Traces of powers of H for an Ising–XXZ model on an open chain of four sites

Each site has a spin ½ with Pauli matrices X, Y, Z, and a string is a product of these. From symmetries and four moments of the spectrum, bound the lowest eigenvalue E₀ of
  (a) H = −3Z₁Z₂ − 3Z₂Z₃ − 3Z₃Z₄ + 4X₂X₃ + 4Y₂Y₃
  (b) H = −Z₁Z₂ − Z₂Z₃ − Z₃Z₄ + X₂X₃ + Y₂Y₃

Bounds are rounded outwards (lower ones down, upper ones up). Percentages come from the rounded numbers as printed.

(a) Let τ be the trace divided by 16, which picks out the constant term. Then τ(H) = 0 and τ(H²) = 9 + 9 + 9 + 16 + 16 = 59. The commuting pairs give
  2(−3Z₁Z₂)(−3Z₂Z₃) = 18Z₁Z₃
  2(−3Z₁Z₂)(−3Z₃Z₄) = 18Z₁Z₂Z₃Z₄
  2(−3Z₂Z₃)(−3Z₃Z₄) = 18Z₂Z₄
  2(−3Z₂Z₃)(4X₂X₃) = 24Y₂Y₃
  2(−3Z₂Z₃)(4Y₂Y₃) = 24X₂X₃
  2(4X₂X₃)(4Y₂Y₃) = −32Z₂Z₃
so H² = 59 + 18Z₁Z₃ + 18Z₁Z₂Z₃Z₄ + 18Z₂Z₄ + 24Y₂Y₃ + 24X₂X₃ − 32Z₂Z₃. Pairing equal strings, τ(H³) = −3·(−32) + 4·24 + 4·24 = 288 and τ(H⁴) = 59² + 18² + 18² + 18² + 24² + 24² + 32² = 6629.

By Samuelson's inequality, a value taken by a fraction w of a list is within √(variance·(1/w − 1)) of its mean. With w = 1/16, E₀ ≥ −√(59·15) = −√885 ≥ −29.7490. But Z₁ and X₁X₂X₃X₄ commute with H and anticommute with each other, so every level is at least double. Then w = 1/8 and E₀ ≥ −√413 ≥ −20.3225.

The same inequality holds for the spectrum of (H − 4)². For (H − a)², the mean is τ(H²) + a² and the variance is τ(H⁴) − τ(H²)² − 4aτ(H³) + 4a²τ(H²). Here the mean is 59 + 16 = 75 and the variance is 6629 − 3481 − 4608 + 3776 = 2316. So (E₀ − 4)² ≤ 75 + √(2316·7) = 75 + 2√4053, and E₀ ≥ −10.2242.

The best mixed state proportional to (H − b)² has as its energy the lower root of τ(H²)x² − τ(H³)x − τ(H²)². From 59x² − 288x − 3481 = 0, E₀ ≤ −5.6189. To do better, take these blocks side by side (unnormalized, with Z = 1 on ↑):
  |↑↑↑⟩ on sites 1, 2 and 3, with ⟨Z₃⟩ = ⟨Z₁Z₂⟩ = ⟨Z₂Z₃⟩ = 1, ⟨X₂X₃⟩ = ⟨Y₂Y₃⟩ = 0
  |↑⟩ on site 4, with ⟨Z₄⟩ = 1
A term's mean is the product of its parts' means in the blocks. This gives ⟨H⟩ = −3 − 3 − 3 = −9.

Hence −10.2242 ≤ E₀ ≤ −9, a gap of 14% of the trial energy's depth below the spectrum's mean (at 0). Numerically (uncertified) E₀ ≈ −9.0000, so the lower bound has all of the slack.

(b) Here τ(H²) = 1 + 1 + 1 + 1 + 1 = 5. The commuting pairs give
  2(−Z₁Z₂)(−Z₂Z₃) = 2Z₁Z₃
  2(−Z₁Z₂)(−Z₃Z₄) = 2Z₁Z₂Z₃Z₄
  2(−Z₂Z₃)(−Z₃Z₄) = 2Z₂Z₄
  2(−Z₂Z₃)(X₂X₃) = 2Y₂Y₃
  2(−Z₂Z₃)(Y₂Y₃) = 2X₂X₃
  2(X₂X₃)(Y₂Y₃) = −2Z₂Z₃
so H² = 5 + 2Z₁Z₃ + 2Z₁Z₂Z₃Z₄ + 2Z₂Z₄ + 2Y₂Y₃ + 2X₂X₃ − 2Z₂Z₃. Pairing equal strings, τ(H³) = 2 + 2 + 2 = 6 and τ(H⁴) = 5² + 2² + 2² + 2² + 2² + 2² + 2² = 49.

With w = 1/16, E₀ ≥ −√(5·15) = −5√3 ≥ −8.6603. Again every level is at least double. Then w = 1/8 and E₀ ≥ −√35 ≥ −5.9161.

The same inequality holds for the spectrum of (H − 1)². Here the mean is 5 + 1 = 6 and the variance is 49 − 25 − 24 + 20 = 20. So (E₀ − 1)² ≤ 6 + √(20·7) = 6 + 2√35, and E₀ ≥ −3.2229.

From 5x² − 6x − 25 = 0, E₀ ≤ −1.7151. To do better, take the uniform mixture with Z₁Z₂ = Z₂Z₃ = Z₃Z₄ = 1. Only products of the fixed strings have nonzero means, so ⟨X₂X₃⟩ = ⟨Y₂Y₃⟩ = 0. This gives ⟨H⟩ = −1 − 1 − 1 = −3.

Hence −3.2229 ≤ E₀ ≤ −3, a gap of 7.4% of the trial energy's depth below the spectrum's mean (at 0). Numerically E₀ ≈ −3.0000, so the lower bound has all of the slack.